O(3) quantum rotors on the plane of coupled ladders

Each site of the infinite plane of coupled ladders (a square lattice whose horizontal bonds are, column by column, rungs and links) has a unit vector n with 3 components, whose squared angular momentum L² has levels l(l + 1). A site has 2 leg bonds, 1 rung bond and 1 link bond.
H = ½ Σ L_i² − 0.2 Σ_leg n_i·n_j − 0.4 Σ_rung n_i·n_j − 0.02 Σ_link n_i·n_j.
Bound the ground-state energy per site, e.

Bounds are rounded outwards (lower ones down, upper ones up). Gaps come from the printed bounds.

Write the coupling as −0.41n·γn, where the matrix γ has 10/41 on leg bonds, 20/41 on rung bonds and 1/41 on link bonds. Then −1 ≤ γ ≤ 1, and dropping L² gives e ≥ −0.41. Next give each bond the share |γ_ij| of its ends' kinetic energy. Its ground state is rotation invariant, and there it is |γ_ij| times the pendulum L² − 0.82 cos θ, with cos θ = n_i·n_j, which is tridiagonal on the zonal harmonics C_l, since cos θ C_l = ((l + 1)C_(l+1) + l C_(l−1))/(2l + 1). Its off-diagonal entries are negative, so putting any positive numbers in place of the C_l bounds it by the least ratio of a row's value to its C_l. Successive ratios C_l/C_(l−1) = 0.132, 0.0585, 1, 1, … give at least −0.1084. The shares add up to ½ per site, so e ≥ −0.055.

Completing a square gives L_i² ≥ div F_i − F_i² for any tangent field F_i. For a matrix B = b(γ), let F_i be the part of (Bn)_i tangent to the sphere, and s = n_i·(Bn)_i. Then L_i² ≥ 2(B_ii − s) + s² − (Bn)_i², and s² − 2s ≥ −1. What is left of H is a quadratic form in unit vectors, which its extreme eigenvalue bounds, so
e ≥ tr b − 1/2 − ½ max(b² + 0.82γ),
with the trace taken per site and the maximum over −1 ≤ γ ≤ 1. Closed walks, with steps u = 10/41, v = 20/41 and w = 1/41, give tr γ² = 2u² + v² + w² = 601/1681 and tr γ⁴ = 6u⁴ + 12u²v² + 12u²w² + v⁴ + 4v²w² + w⁴ ≈ 0.249, while tr γ = tr γ³ = 0.
b = 1.12 − 0.366γ has tr b = 1.12 and b² + 0.82γ = 1.2544 + 0.00016γ + 0.133956γ² ≤ 1.3886, so e ≥ −0.075.
b = 1.11 − 0.386γ − 0.076γ² has tr b ≈ 1.08283 and b² + 0.82γ = 1.2321 − 0.03692γ − 0.019724γ² + 0.058672γ³ + 0.005776γ⁴ ≤ 1.2402, so e ≥ −0.038.
b = 1.098 − 0.374γ − 0.076γ² − 0.027γ³ has tr b ≈ 1.07083 and b² + 0.82γ = 1.205604 − 0.001304γ − 0.02702γ² − 0.002444γ³ + 0.025972γ⁴ + 0.004104γ⁵ + 0.000729γ⁶ ≤ 1.2057, so e ≥ −0.033.
The spherical model's b = √(1.182 − 0.82γ) has tr b ≥ 1.0607 by Gauss quadrature, so e ≥ −0.031.

From above, independent rotors with |ψ|² = exp(κ cos θ) have ⟨cos θ⟩ = m(κ) = coth κ − 1/κ and energy ¼κm − 0.41m². No κ that was tried goes below 0. Let h = 0.82γn. The Jastrow state |ψ|² = exp(½β Σ n·h) has, by parts, the energy (¼β − ½)⟨n·h⟩. Take β = 0.97. Given the neighbours, n·h has the mean |h|m(β|h|). As m(x)/x falls, |h| ≤ 0.82, and ⟨h²⟩ ≥ 0.2404 by Griffiths' inequality, ⟨n·h⟩ ≥ (601/2050)m(0.7954) ≥ 0.07463, and e ≤ −0.019.

The table collects the lower bounds, by the degree of b. Gaps to −0.019 are relative to the best trial state's |e|, 0.019.
method | e ≥ | gap | seconds
single bonds | −0.055 | 189% | –
degree 1 | −0.075 | 295% | 0.006
degree 2 | −0.038 | 100% | 0.009
degree 3 | −0.033 | 74% | 0.01
degree 5 | −0.031 | 63% | 0.02
degree 8 | −0.031 | 63% | 0.04
square root | −0.031 | 63% | 0.2
So −0.031 ≤ e ≤ −0.019. Second-order perturbation theory gives −(0.04 + 1/2 × 0.16 + 1/2 × 0.0004)/6 ≈ −0.020, which isn't excluded. Spin waves give −0.41 + 0.846 ≈ 0.44, above a trial state.

With the coupling scaled, and the better lower bound's gap relative to the size of the upper bound:
factor | e ≥ (bonds) | e ≥ (square root) | e ≤ | state | gap
1/8 | −0.000877 | −0.000472 | −0.000312 | Jastrow | 51%
1/4 | −0.00350 | −0.00189 | −0.00124 | Jastrow | 52%
1/2 | −0.01388 | −0.00754 | −0.00495 | Jastrow | 52%
2 | −0.197 | −0.122 | −0.069 | Jastrow | 77%
4 | −0.630 | −0.449 | −0.238 | product | 89%
16 | −4.26 | −3.68 | −3.32 | product | 11%